# Second-order perturbation theory made rigorous with dressed annihilators: one C–F σ bond and one C–H σ bond of 1,2-difluoroethane

1,2-difluoroethane (C₂H₄F₂, SMILES FCCF, with its heavy atoms numbered from the left). Bond lengths in Å: C3–F4 1.37; C3–H8 1.09. We keep 4 electrons in 4 localized RHF/6-31G* orbitals, and freeze the other 30. Filled in the mean field: 1 = σ(C3–F4), 2 = σ(C3–H8). Empty: 3 = σ*(C3–F4), 4 = σ*(C3–H8).

H = Σ h_pq E_pq + ½ Σ (pq|rs) (E_pq E_rs − δ_qr E_ps), where E_pq = a†_p↑ a_q↑ + a†_p↓ a_q↓. It is defined by these rounded integrals, in units of 10 millihartree, with h_pq = h_qp and (pq|rs) = (qp|rs) = (rs|pq). Any others are zero.
h11 = −280, h22 = −218, h33 = −162, h44 = −130, h12 = −12, h13 = 1, h14 = −3, h23 = −8, h24 = −17, h34 = −5
(11|11) = 92, (11|22) = 39, (11|33) = 71, (11|44) = 40, (22|22) = 71, (22|33) = 45, (22|44) = 64, (33|33) = 66, (33|44) = 46, (44|44) = 63
(12|12) = 1, (13|13) = 18, (14|14) = 1, (23|23) = 3, (24|24) = 16, (34|34) = 3
(11|12) = 2, (11|13) = −15, (11|14) = −1, (11|23) = 4, (11|24) = 9, (11|34) = 3, (22|12) = 1, (22|13) = 8, (22|14) = 2, (22|23) = 1, (22|24) = 1, (22|34) = 1, (33|12) = 1, (33|13) = −3, (33|23) = 2, (33|24) = 11, (33|34) = 1, (44|12) = 1, (44|13) = 8, (44|14) = 2, (44|34) = 1
(12|13) = 1, (12|14) = 1, (12|23) = 1, (12|24) = 1, (12|34) = 1, (13|14) = 1, (13|24) = 3, (13|34) = −1, (14|23) = 1, (14|34) = 1, (23|24) = 1, (23|34) = 2, (24|34) = −1

Proved bounds are rounded outwards, and the gaps between them come from the printed numbers. Means, estimates and other approximate numbers below are rounded one at a time, so a list of them can miss its exact total in the last digit, and one that shows as zero may just be small.

The aim is to bound the lowest energy E of 4 electrons from below. The plan, which follows Hastings, is to square operators that annihilate the ground state to first order in the repulsion. Write E12 for E_pq with p = 1 and q = 2, n1 = E11, T12 = E12 + E21, a1 = a_1↑ and |A|² = A†A.

## Normal order about the mean field

The mean-field determinant Φ = |2200⟩ has the energy −679, which is worked out below. Let i and j run over its filled orbitals and a and b over its empty ones, and count holes and excited electrons by x1 = 2 − n1, x2 = 2 − n2, x3 = n3 and x4 = n4. Then
H = −679 + F + V + V† + W,
where V = ½ Σ (ia|jb) E_ai E_bj excites two electrons:
V = 9 E31² + E31E41 + 3 E31E42 + 0.5 E41² + E41E32 + 1.5 E32² + E32E42 + 8 E42²
W is the rest of the repulsion, written with operators X_pq (p ≤ q) that give zero on Φ: the de-excitations E_ia, the T_ij and T_ab, and δn_p, which is n_p less its value in Φ. It is Σ (pq|rs) X_pq† X_rs, with a factor ½ on each term in which neither X is a de-excitation. That leaves a one-electron operator F. It is the Fock operator, measured from Φ,
111 x1 + 70 x2 + 49 x3 + 61 x4 − 9 T12 + T13 − T14 + T24 + T34
less the self-repulsion that W gives to a single hole or excited electron, which is ½ Σ_k (ik|kj) or ½ Σ_c (ac|cb), summed over the orbitals on its own side:
F = 64.5 x1 + 34 x2 + 14.5 x3 + 28 x4 − 7.5 T12 + T13 − T14 + T24

## A trial state

H is small enough to diagonalize numerically, so we use the ground state and its energy to choose a short trial state, allowing up to seven configurations and 26 determinants in all. For an upper bound, mix these configurations, where |2↑0↓⟩ means a†_1↑ a†_1↓ a†_2↑ a†_4↓ acting on the vacuum, and so on:
φ1 = |2200⟩
φ2 = |2002⟩
φ3 = |0220⟩
φ4 = |↑↑↓↓⟩ + |↑↓↑↓⟩ − 2|↑↓↓↑⟩ − 2|↓↑↑↓⟩ + |↓↑↓↑⟩ + |↓↓↑↑⟩
φ5 = |2020⟩
φ6 = |0022⟩
φ7 = |2↑0↓⟩ − |2↓0↑⟩
The determinant |2200⟩ has the energy −2·280 − 2·218 + 92 + 71 + 4·39 − 2·1 = −679. By the Slater–Condon rules, the lower triangle of ⟨φi|H + 679|φj⟩ is
φ1: 0
φ2: 16, 172
φ3: 18, 0, 230
φ4: −18, −12, −12, 2508
φ5: 3, 3, 1, 6, 201
φ6: 0, 18, 16, −18, 1, 402
φ7: 2, 0, 0, −6, 4, 0, 198
Take ψ = 200 φ1 − 18 φ2 − 15 φ3 + φ4 − 3 φ5 + φ6 − 2 φ7. Then ⟨ψ|H + 679|ψ⟩ = −122539 and ⟨ψ|ψ⟩ = 40579, so E ≤ −679 − 122539/40579 ≤ −682.01.

For comparison, second-order perturbation theory lowers the energy by Σ (ia|jb)(2 (ia|jb) − (ib|ja))/(ε_a + ε_b − ε_i − ε_j). With the diagonal of the Fock matrix as ε, and one term for each set of orbitals, that is 324/320 + 2/332 + 28/291 + 1/344 + 9/238 + 2/250 + 256/262 ≈ 2.14. It is an estimate, and not a bound in either direction.

## Dropping the rest of the repulsion

W gives zero on Φ, so dropping it costs nothing at first order. But it has to be nonnegative, and the factor ½, or the rounding of the integrals, can spoil that. Here T12² has the coefficient 0.5, |E14|² has 1 and each of their cross terms 1, whose square is more than the product. Add a little of some |X|², and pay for that out of F, using |E_ia|² ≤ x_i + x_a, δn_p² ≤ 2 x_p, and T_pq² ≤ 2 x_p + 2 x_q for two filled or two empty orbitals. Where W has some to spare, it can give to F instead, because an integer q has q² ≥ ±q. We tune these amounts numerically for the best bound, together with the weights of the squares in the next section.

Since the δn add up to zero, δn4 can be eliminated, and an exact Cholesky factorization of the coefficients then shows that
W + 5.1 δn1² + 2.5 δn4² + 0.8 T12² + 1.1|E13|² + 1.4|E14|² + 1.9|E23|² − 4.5 δn2² − 2.3 δn3² ≥ 0.
The terms after W are at most 14.3 x1 − x2 + 0.7 x3 + 6.4 x4, which comes out of F.

## Dressing the annihilators

To first order the ground state is (1 − ½ Σ t_iajb E_ai E_bj) Φ, for some amplitudes t. To that order it is annihilated by a_a + θ_a and by a_i† + θ_i, where
θ_a = Σ t_iajb a_i E_bj (summed over i, j, b) and θ_i = −Σ t_iajb a_a† E_bj (summed over a, j, b).
Square each of these with a weight w_p, and add its partner w_p |θ_p†|², and the same for spin down. The squares contain w_p x_p, which comes out of F. Their cross terms add up to exactly V + V† if
t_iajb = (ia|jb)/(w_i + w_a + w_j + w_b).
What remains is the anticommutator w_p (θ†θ + θθ†), in which the partner has cancelled the terms with six fermion operators. To bound it, expand θ = Σ c_m m, where each m is a different product of three operators that create holes or excited electrons. Each m†m + mm† is at most 1. If m and m′ have no factor in common, m† anticommutes with m′. If they share one or two factors, their cross terms are at most ½ |c c′| or |c c′| times the number of holes and excited electrons in the spin orbitals that they don't share.

The constants add up to the second-order formula with w_a in place of ε_a and −w_i in place of ε_i, so the weights should be as large as F allows. Its coefficients of x, after paying for W, are (50.2, 35, 13.8, 21.6). There are as many holes as excited electrons, so a chemical potential can move any amount from one side to the other. Only the sums w_i + w_a matter, and the tightest limit is about w2 + w3 ≤ 48.8. It can be worth exceeding a limit, but then the leftover one-electron operator goes negative, and that is paid for below. To avoid that, some must also be kept back for the cross terms, and a term b T_pq between two filled or two empty orbitals needs the amounts kept back from them to have a product of about b² or more. We alternate between tuning and adjusting what is kept back for the cross terms, and stop after three adjustments. Tuning the weights numerically, together with the changes to W, gives
w1 = 29, w2 = 19, w3 = 19, w4 = 23
The second-order formula then gives 324/96 + 2/100 + 28/90 + 1/104 + 9/76 + 2/80 + 256/84 ≈ 6.91.
With Σ for the sum over the two spins, and rounding up,
θ1 = −(18/96) a3†E31 − (1/100) a3†E41 − (3/90) a3†E42 − (1/100) a4†E31 − (1/104) a4†E41 − (1/90) a4†E32
29 Σ (θ1†θ1 + θ1θ1†) ≤ 2.16 + 0.21 x1 + 0.24 x2 + 0.39 x3 + 0.4 x4
θ2 = −(1/90) a3†E41 − (3/76) a3†E32 − (1/80) a3†E42 − (3/90) a4†E31 − (1/80) a4†E32 − (16/84) a4†E42
19 Σ (θ2†θ2 + θ2θ2†) ≤ 1.52 + 0.19 x1 + 0.17 x2 + 0.43 x3 + 0.42 x4
θ3 = (18/96) a1E31 + (1/100) a1E41 + (3/90) a1E42 + (1/90) a2E41 + (3/76) a2E32 + (1/80) a2E42
19 Σ (θ3†θ3 + θ3θ3†) ≤ 1.48 + 0.33 x1 + 0.34 x2 + 0.19 x3 + 0.22 x4
θ4 = (1/100) a1E31 + (1/104) a1E41 + (1/90) a1E32 + (3/90) a2E31 + (1/80) a2E32 + (16/84) a2E42
23 Σ (θ4†θ4 + θ4θ4†) ≤ 1.77 + 0.26 x1 + 0.25 x2 + 0.25 x3 + 0.22 x4

Subtracting all this leaves the one-electron operator
20.21 x1 + 15 x2 − 6.46 x3 − 2.66 x4 − 7.5 T12 + T13 − T14 + T24
It is zero in Φ. Filling the lowest eigenvectors of its matrix, with their eigenvalues bounded in exact arithmetic, shows that it is never below −0.79. Hence
E ≥ −679 − 2.16 − 1.52 − 1.48 − 1.77 − 0.79 = −686.72

The lower bound is at most 4.71 below the upper bound. Evaluating each nonnegative part in ψ shows where that slack lies.

| part | slack |
| --- | --- |
| the squares of the dressed operators | 2.32 |
| their partners | 0.05 |
| the bounds on the anticommutators | 0.09 |
| the dropped W, and the bounds on the terms added to it | 1.12 |
| the leftover one-electron operator | 1.12 |
| rounding of the total and of the rows above | 0.01 |

We also tried keeping parts of |E13|² and |E24|² back from W and dressing them too, but that raised the bound by only about 0.06, so we stay with the simpler proof. For such a try we roughly estimate each de-excitation's gain, and take up to four, in the order of their orbitals, from those whose estimates are over 8% of the largest.

## Result

So −686.72 ≤ E ≤ −682.01 is proved for this Hamiltonian. The window is 4.71 wide (about 47 millihartree), against the 3.01 by which the upper bound lies below the mean-field determinant. Diagonalizing in floating point gives E ≈ −682.08, which isn't part of the proof.

# The same method for two N–H σ bonds and one lone pair of the singlet [C]=NN with its C–N2 bond stretched to 1.35 Å

The singlet CH₂N₂ (SMILES [C]=NN, with its heavy atoms numbered from the left), with its C–N2 bond stretched from 1.16 to 1.35 Å. Bond lengths in Å: N3–H4, N3–H5 1.02. We keep 6 electrons in 5 localized RHF/def2-SVP orbitals, and freeze the other 16. Filled in the mean field: 1 = σ(N3–H4), 2 = σ(N3–H5), 3 = sp(N3). Empty: 4 = σ*(N3–H4), 5 = σ*(N3–H5). Only the repulsion integrals that round to at least 10 millihartree in size are kept, and the mean field of the others is included in h.

H = Σ h_pq E_pq + ½ Σ (pq|rs) (E_pq E_rs − δ_qr E_ps), where E_pq = a†_p↑ a_q↑ + a†_p↓ a_q↓. It is defined by these rounded integrals, in millihartree, with h_pq = h_qp and (pq|rs) = (qp|rs) = (rs|pq). Any others are zero.
h11 = −3613, h22 = −3613, h33 = −3268, h44 = −2486, h55 = −2486, h12 = −200, h13 = −103, h14 = −522, h15 = −21, h23 = −103, h24 = −21, h25 = −522, h34 = 1, h35 = 1, h45 = 8
(11|11) = 780, (11|22) = 481, (11|33) = 533, (11|44) = 678, (11|55) = 450, (22|22) = 780, (22|33) = 533, (22|44) = 450, (22|55) = 678, (33|33) = 693, (33|44) = 494, (33|55) = 494, (44|44) = 658, (44|55) = 422, (55|55) = 658
(12|12) = 22, (13|13) = 40, (14|14) = 165, (15|15) = 20, (23|23) = 40, (24|24) = 20, (25|25) = 165, (34|34) = 27, (35|35) = 27, (45|45) = 18
(11|12) = 25, (11|13) = 13, (11|14) = 57, (11|23) = −16, (11|24) = 29, (11|25) = 119, (11|34) = 25, (11|35) = −25, (22|12) = 25, (22|13) = −16, (22|14) = 119, (22|15) = 29, (22|23) = 13, (22|25) = 57, (22|34) = −25, (22|35) = 25, (33|13) = 37, (33|14) = 134, (33|15) = −13, (33|23) = 37, (33|24) = −13, (33|25) = 134, (33|45) = −30, (44|12) = 14, (44|14) = 13, (44|24) = 21, (44|25) = 112, (44|34) = 20, (44|35) = −15, (55|12) = 14, (55|14) = 112, (55|15) = 21, (55|25) = 13, (55|34) = −15, (55|35) = 20
(12|14) = 11, (12|15) = 17, (12|24) = 17, (12|25) = 11, (12|45) = 15, (13|14) = 11, (13|15) = −10, (13|23) = 10, (13|34) = 25, (14|25) = 56, (14|45) = −10, (15|24) = 14, (15|45) = 16, (23|24) = −10, (23|25) = 11, (23|35) = 25, (24|45) = 16, (25|45) = −10

The aim is to bound the lowest energy E of 6 electrons from below.

## Normal order about the mean field

The mean-field determinant Φ = |22200⟩ has the energy −12751, which is worked out below. Let i and j run over its filled orbitals and a and b over its empty ones, and count holes and excited electrons by x1 = 2 − n1, x2 = 2 − n2, x3 = 2 − n3, x4 = n4 and x5 = n5. Then
H = −12751 + F + V + V† + W,
where V = ½ Σ (ia|jb) E_ai E_bj excites two electrons:
V = 82.5 E41² + 56 E41E52 + 10 E51² + 14 E51E42 + 10 E42² + 82.5 E52² + 13.5 E43² + 13.5 E53²
W is the rest of the repulsion, written with operators X_pq (p ≤ q) that give zero on Φ: the de-excitations E_ia, the T_ij and T_ab, and δn_p, which is n_p less its value in Φ. That leaves a one-electron operator F. It is the Fock operator, measured from Φ,
867 x1 + 867 x2 + 523 x3 + 546 x4 + 546 x5 − 160 T12 − 85 T13 − T14 − 85 T23 − T25 − 52 T45
less the self-repulsion that W gives to a single hole or excited electron, which is ½ Σ_k (ik|kj) or ½ Σ_c (ac|cb), summed over the orbitals on its own side:
F = 446 x1 + 446 x2 + 136.5 x3 + 208 x4 + 208 x5 − 130 T12 − 60 T13 − T14 − 60 T23 − T25 − 52 T45

## A trial state

H is small enough to diagonalize numerically, so we use the ground state and its energy to choose a short trial state, allowing up to seven configurations and 26 determinants in all. For an upper bound, mix these configurations, where |↑↓220⟩ means a†_1↑ a†_2↓ a†_3↑ a†_3↓ a†_4↑ a†_4↓ acting on the vacuum, and so on:
φ1 = |22200⟩
φ2 = |20202⟩ + |02220⟩
φ3 = |↑↑2↓↓⟩ + |↑↓2↑↓⟩ − 2|↑↓2↓↑⟩ − 2|↓↑2↑↓⟩ + |↓↑2↓↑⟩ + |↓↓2↑↑⟩
φ4 = |22020⟩ + |22002⟩
φ5 = |↑↓220⟩ − |↓↑220⟩ + |↑↓202⟩ − |↓↑202⟩
φ6 = |20220⟩ + |02202⟩
φ7 = |00222⟩
The determinant |22200⟩ has the energy −2·3613 − 2·3613 − 2·3268 + 780 + 780 + 693 + 4·481 + 4·533 + 4·533 − 2·22 − 2·40 − 2·40 = −12751. By the Slater–Condon rules, the lower triangle of ⟨φi|H + 12751|φj⟩ is
φ1: 0
φ2: 330, 3764
φ3: −336, −492, 23856
φ4: 54, 80, 0, 3170
φ5: 0, −628, −624, −40, 7736
φ6: 40, 80, 180, 80, −628, 5008
φ7: 0, 330, −336, 0, 0, 40, 3776
Take ψ = 500 φ1 − 43 φ2 + 6 φ3 − 7 φ4 − 3 φ5 − 4 φ6 + 4 φ7. Then ⟨ψ|H + 12751|ψ⟩ = −8521898 and ⟨ψ|ψ⟩ = 254312, so E ≤ −12751 − 8521898/254312 ≤ −12784.5.

For comparison, second-order perturbation theory lowers the energy by Σ (ia|jb)(2 (ia|jb) − (ib|ja))/(ε_a + ε_b − ε_i − ε_j). With the diagonal of the Fock matrix as ε, and one term for each set of orbitals, that is 27225/2826 + 10192/2826 + 400/2826 + 400/2826 + 27225/2826 + 729/2138 + 729/2138 ≈ 23.8.

## Dropping the rest of the repulsion

W gives zero on Φ, so dropping it costs nothing at first order. But it has to be nonnegative, and the factor ½, or the rounding of the integrals, can spoil that. Here |E15|² has the coefficient 20, T45² has 9 and each of their cross terms 16, whose square is more than the product. Add a little of some |X|², and pay for that out of F, using |E_ia|² ≤ x_i + x_a, δn_p² ≤ 2 x_p, and T_pq² ≤ 2 x_p + 2 x_q for two filled or two empty orbitals. Where W has some to spare, it can give to F instead, because an integer q has q² ≥ ±q.

Since the δn add up to zero, δn5 can be eliminated, and an exact Cholesky factorization of the coefficients then shows that
W + 19 δn4² + 19 δn5² + 4 T12² + 10 T13² + 29|E15|² + 10 T23² + 29|E24|² + 32|E34|² + 32|E35|² + 2 T45² − 38 δn1² − 38 δn2² − 41 δn3² ≥ 0.
The terms after W are at most 19 x1 + 19 x2 + 63 x3 + 103 x4 + 103 x5, which comes out of F.

## Dressing the annihilators

The constants add up to the second-order formula with w_a in place of ε_a and −w_i in place of ε_i, so the weights should be as large as F allows. Its coefficients of x, after paying for W, are (427, 427, 73.5, 105, 105). Only the sums w_i + w_a matter, and the tightest limit is about w3 + w4 ≤ 178.5. It can be worth exceeding a limit, but then the leftover one-electron operator goes negative, and that is paid for below. Tuning the weights numerically, together with the changes to W, gives
w1 = 267, w2 = 267, w3 = 32, w4 = 32, w5 = 32
The second-order formula then gives 27225/598 + 10192/598 + 400/598 + 400/598 + 27225/598 + 729/128 + 729/128 ≈ 120.8.
With Σ for the sum over the two spins, and rounding up,
θ1 = −(165/598) a4†E41 − (56/598) a4†E52 − (20/598) a5†E51 − (14/598) a5†E42
267 Σ (θ1†θ1 + θ1θ1†) ≤ 48.9 + 7.8 x1 + 10 x2 + 11.3 x4 + 12.6 x5
θ2 = −(14/598) a4†E51 − (20/598) a4†E42 − (56/598) a5†E41 − (165/598) a5†E52
267 Σ (θ2†θ2 + θ2θ2†) ≤ 48.9 + 10 x1 + 7.8 x2 + 12.6 x4 + 11.3 x5
θ3 = −(27/128) a4†E43 − (27/128) a5†E53
32 Σ (θ3†θ3 + θ3θ3†) ≤ 5.7 + 1.5 x4 + 1.5 x5
θ4 = (165/598) a1E41 + (56/598) a1E52 + (14/598) a2E51 + (20/598) a2E42 + (27/128) a3E43
32 Σ (θ4†θ4 + θ4θ4†) ≤ 8.8 + 3.3 x1 + 1.8 x2 + 2.1 x3 + x4 + 1.2 x5
θ5 = (20/598) a1E51 + (14/598) a1E42 + (56/598) a2E41 + (165/598) a2E52 + (27/128) a3E53
32 Σ (θ5†θ5 + θ5θ5†) ≤ 8.8 + 1.8 x1 + 3.3 x2 + 2.1 x3 + 1.2 x4 + x5

Subtracting all this leaves the one-electron operator
137.1 x1 + 137.1 x2 + 37.3 x3 + 45.4 x4 + 45.4 x5 − 130 T12 − 60 T13 − T14 − 60 T23 − T25 − 52 T45
It is zero in Φ. Filling the lowest eigenvectors of its matrix, with their eigenvalues bounded in exact arithmetic, shows that it is never below −0.1. Hence
E ≥ −12751 − 48.9 − 48.9 − 5.7 − 8.8 − 8.8 − 0.1 = −12872.2

The lower bound is at most 87.7 below the upper bound.

| part | slack |
| --- | --- |
| the squares of the dressed operators | 63.4 |
| their partners | 0.9 |
| the bounds on the anticommutators | 2.1 |
| the dropped W, and the bounds on the terms added to it | 15.5 |
| the leftover one-electron operator | 5.7 |
| rounding of the total and of the rows above | 0.1 |

We also tried keeping parts of |E14|², |E25|², |E34|² and |E35|² back from W and dressing them too, but tuning showed that little or nothing is worth keeping, so we stay with the simpler proof.

## Result

So −12872.2 ≤ E ≤ −12784.5 is proved for this Hamiltonian. The window is 87.7 millihartree wide, against the 33.5 by which the upper bound lies below the mean-field determinant. Diagonalizing in floating point gives E ≈ −12784.9, which isn't part of the proof.

# The same method for 6 electrons in 5 orbitals of the singlet [C]=NN with its C–N2 bond stretched to 2.25 Å

The singlet CH₂N₂ (SMILES [C]=NN, with its heavy atoms numbered from the left), with its C–N2 bond stretched from 1.16 to 2.25 Å. Bond lengths in Å: N2–N3 1.34; N3–H4, N3–H5 1.02. We keep 6 electrons in 5 localized RHF/def2-SVP orbitals, and freeze the other 16. Filled in the mean field: 1 = σ(N3–H4), 2 = σ(N3–H5), 3 = π(N2–N3). Empty: 4 = σ*(N3–H4), 5 = σ*(N3–H5). Only the repulsion integrals that round to at least 10 millihartree in size are kept, and the mean field of the others is included in h.

H = Σ h_pq E_pq + ½ Σ (pq|rs) (E_pq E_rs − δ_qr E_ps), where E_pq = a†_p↑ a_q↑ + a†_p↓ a_q↓. It is defined by these rounded integrals, in millihartree, with h_pq = h_qp and (pq|rs) = (qp|rs) = (rs|pq). Any others are zero.
h11 = −3579, h22 = −3579, h33 = −3133, h44 = −2457, h55 = −2457, h12 = −179, h13 = −112, h14 = −501, h15 = −44, h23 = −112, h24 = −44, h25 = −501, h34 = −58, h35 = −58, h45 = −5
(11|11) = 776, (11|22) = 486, (11|33) = 511, (11|44) = 675, (11|55) = 452, (22|22) = 776, (22|33) = 511, (22|44) = 452, (22|55) = 675, (33|33) = 602, (33|44) = 472, (33|55) = 472, (44|44) = 654, (44|55) = 422, (55|55) = 654
(12|12) = 22, (13|13) = 37, (14|14) = 165, (15|15) = 20, (23|23) = 37, (24|24) = 20, (25|25) = 165, (34|34) = 22, (35|35) = 22, (45|45) = 18
(11|12) = 21, (11|13) = 28, (11|14) = 56, (11|24) = 27, (11|25) = 121, (11|34) = 22, (22|12) = 21, (22|14) = 121, (22|15) = 27, (22|23) = 28, (22|25) = 56, (22|35) = 22, (33|13) = 21, (33|14) = 123, (33|23) = 21, (33|25) = 123, (33|34) = 14, (33|35) = 14, (33|45) = −24, (44|13) = 22, (44|14) = 13, (44|24) = 20, (44|25) = 113, (44|34) = 17, (55|14) = 113, (55|15) = 20, (55|23) = 22, (55|25) = 13, (55|35) = 17
(12|14) = 11, (12|15) = 17, (12|24) = 17, (12|25) = 11, (12|45) = 15, (13|23) = 11, (13|34) = 23, (14|25) = 57, (14|45) = −11, (15|24) = 14, (15|45) = 16, (23|35) = 23, (24|45) = 16, (25|45) = −11

The aim is to bound the lowest energy E of 6 electrons from below.

## Normal order about the mean field

The mean-field determinant Φ = |22200⟩ has the energy −12588, which is worked out below. Let i and j run over its filled orbitals and a and b over its empty ones, and count holes and excited electrons by x1 = 2 − n1, x2 = 2 − n2, x3 = 2 − n3, x4 = n4 and x5 = n5. Then
H = −12588 + F + V + V† + W,
where V = ½ Σ (ia|jb) E_ai E_bj excites two electrons:
V = 82.5 E41² + 57 E41E52 + 10 E51² + 14 E51E42 + 10 E42² + 82.5 E52² + 11 E43² + 11 E53²
W is the rest of the repulsion, written with operators X_pq (p ≤ q) that give zero on Φ: the de-excitations E_ia, the T_ij and T_ab, and δn_p, which is n_p less its value in Φ. That leaves a one-electron operator F. It is the Fock operator, measured from Φ,
868 x1 + 868 x2 + 561 x3 + 534 x4 + 534 x5 − 148 T12 − 63 T13 + 3 T14 − T15 − 63 T23 − T24 + 3 T25 − 53 T45
less the self-repulsion that W gives to a single hole or excited electron, which is ½ Σ_k (ik|kj) or ½ Σ_c (ac|cb), summed over the orbitals on its own side:
F = 450.5 x1 + 450.5 x2 + 223 x3 + 198 x4 + 198 x5 − 121.5 T12 − 38.5 T13 + 3 T14 − T15 − 38.5 T23 − T24 + 3 T25 − 53 T45

## A trial state

H is small enough to diagonalize numerically, so we use the ground state and its energy to choose a short trial state, allowing up to seven configurations and 26 determinants in all. For an upper bound, mix these configurations, where |↑↓202⟩ means a†_1↑ a†_2↓ a†_3↑ a†_3↓ a†_5↑ a†_5↓ acting on the vacuum, and so on:
φ1 = |22200⟩
φ2 = |20202⟩ + |02220⟩
φ3 = |↑↑2↓↓⟩ + |↑↓2↑↓⟩ − 2|↑↓2↓↑⟩ − 2|↓↑2↑↓⟩ + |↓↑2↓↑⟩ + |↓↓2↑↑⟩
φ4 = |22020⟩ + |22002⟩
φ5 = |↑↓220⟩ − |↓↑220⟩ + |↑↓202⟩ − |↓↑202⟩
φ6 = |20220⟩ + |02202⟩
φ7 = |00222⟩
The determinant |22200⟩ has the energy −2·3579 − 2·3579 − 2·3133 + 776 + 776 + 602 + 4·486 + 4·511 + 4·511 − 2·22 − 2·37 − 2·37 = −12588. By the Slater–Condon rules, the lower triangle of ⟨φi|H + 12588|φj⟩ is
φ1: 0
φ2: 330, 3728
φ3: −342, −504, 23676
φ4: 44, 74, 0, 3240
φ5: 0, −676, −636, −44, 7660
φ6: 40, 80, 180, 74, −676, 4932
φ7: 0, 330, −342, 0, 0, 40, 3744
Take ψ = 500 φ1 − 43 φ2 + 6 φ3 − 6 φ4 − 4 φ5 − 4 φ6 + 4 φ7. Then ⟨ψ|H + 12588|ψ⟩ = −8578872 and ⟨ψ|ψ⟩ = 254314, so E ≤ −12588 − 8578872/254314 ≤ −12621.7.

For comparison, second-order perturbation theory lowers the energy by Σ (ia|jb)(2 (ia|jb) − (ib|ja))/(ε_a + ε_b − ε_i − ε_j). With the diagonal of the Fock matrix as ε, and one term for each set of orbitals, that is 27225/2804 + 10588/2804 + 400/2804 + 400/2804 + 27225/2804 + 484/2190 + 484/2190 ≈ 23.9.

## Dropping the rest of the repulsion

W gives zero on Φ, so dropping it costs nothing at first order. But it has to be nonnegative, and the factor ½, or the rounding of the integrals, can spoil that. Here T13² has the coefficient 18.5, |E34|² has 22 and each of their cross terms 23, whose square is more than the product. Add a little of some |X|², and pay for that out of F, using |E_ia|² ≤ x_i + x_a, δn_p² ≤ 2 x_p, and T_pq² ≤ 2 x_p + 2 x_q for two filled or two empty orbitals. Where W has some to spare, it can give to F instead, because an integer q has q² ≥ ±q.

Since the δn add up to zero, δn5 can be eliminated, and an exact Cholesky factorization of the coefficients then shows that
W + 12 δn4² + 12 δn5² + 11 T12² + 3 T13² + 13|E15|² + 3 T23² + 13|E24|² + 13|E34|² + 13|E35|² + 7 T45² − 27 δn1² − 27 δn2² − 39 δn3² ≥ 0.
The terms after W are at most 14 x1 + 14 x2 − x3 + 64 x4 + 64 x5, which comes out of F.

## Dressing the annihilators

The constants add up to the second-order formula with w_a in place of ε_a and −w_i in place of ε_i, so the weights should be as large as F allows. Its coefficients of x, after paying for W, are (436.5, 436.5, 224, 134, 134). Only the sums w_i + w_a matter, and the tightest limit is about w3 + w4 ≤ 358. It can be worth exceeding a limit, but then the leftover one-electron operator goes negative, and that is paid for below. Tuning the weights numerically, together with the changes to W, gives
w1 = 223, w2 = 223, w3 = 130, w4 = 130, w5 = 130
The second-order formula then gives 27225/706 + 10588/706 + 400/706 + 400/706 + 27225/706 + 484/520 + 484/520 ≈ 95.1.
With Σ for the sum over the two spins, and rounding up,
θ1 = −(165/706) a4†E41 − (57/706) a4†E52 − (20/706) a5†E51 − (14/706) a5†E42
223 Σ (θ1†θ1 + θ1θ1†) ≤ 29.5 + 4.8 x1 + 6.1 x2 + 6.9 x4 + 7.7 x5
θ2 = −(14/706) a4†E51 − (20/706) a4†E42 − (57/706) a5†E41 − (165/706) a5†E52
223 Σ (θ2†θ2 + θ2θ2†) ≤ 29.5 + 6.1 x1 + 4.8 x2 + 7.7 x4 + 6.9 x5
θ3 = −(22/520) a4†E43 − (22/520) a5†E53
130 Σ (θ3†θ3 + θ3θ3†) ≤ 1 + 0.3 x4 + 0.3 x5
θ4 = (165/706) a1E41 + (57/706) a1E52 + (14/706) a2E51 + (20/706) a2E42 + (22/520) a3E43
130 Σ (θ4†θ4 + θ4θ4†) ≤ 17.7 + 5.3 x1 + 4.7 x2 + 1.5 x3 + 2.8 x4 + 3.6 x5
θ5 = (20/706) a1E51 + (14/706) a1E42 + (57/706) a2E41 + (165/706) a2E52 + (22/520) a3E53
130 Σ (θ5†θ5 + θ5θ5†) ≤ 17.7 + 4.7 x1 + 5.3 x2 + 1.5 x3 + 3.6 x4 + 2.8 x5

Subtracting all this leaves the one-electron operator
192.6 x1 + 192.6 x2 + 91 x3 − 17.3 x4 − 17.3 x5 − 121.5 T12 − 38.5 T13 + 3 T14 − T15 − 38.5 T23 − T24 + 3 T25 − 53 T45
It is zero in Φ. Filling the lowest eigenvectors of its matrix, with their eigenvalues bounded in exact arithmetic, shows that it is never below −0.4. Hence
E ≥ −12588 − 29.5 − 29.5 − 1 − 17.7 − 17.7 − 0.4 = −12683.8

The lower bound is at most 62.1 below the upper bound.

| part | slack |
| --- | --- |
| the squares of the dressed operators | 40.2 |
| their partners | 0.8 |
| the bounds on the anticommutators | 1.8 |
| the dropped W, and the bounds on the terms added to it | 13.6 |
| the leftover one-electron operator | 5.7 |

We also tried keeping parts of |E14|² and |E25|² back from W and dressing them too, but that raised the bound by only about 0.5, so we stay with the simpler proof.

## Result

So −12683.8 ≤ E ≤ −12621.7 is proved for this Hamiltonian. The window is 62.1 millihartree wide, against the 33.7 by which the upper bound lies below the mean-field determinant. Diagonalizing in floating point gives E ≈ −12622.0, which isn't part of the proof.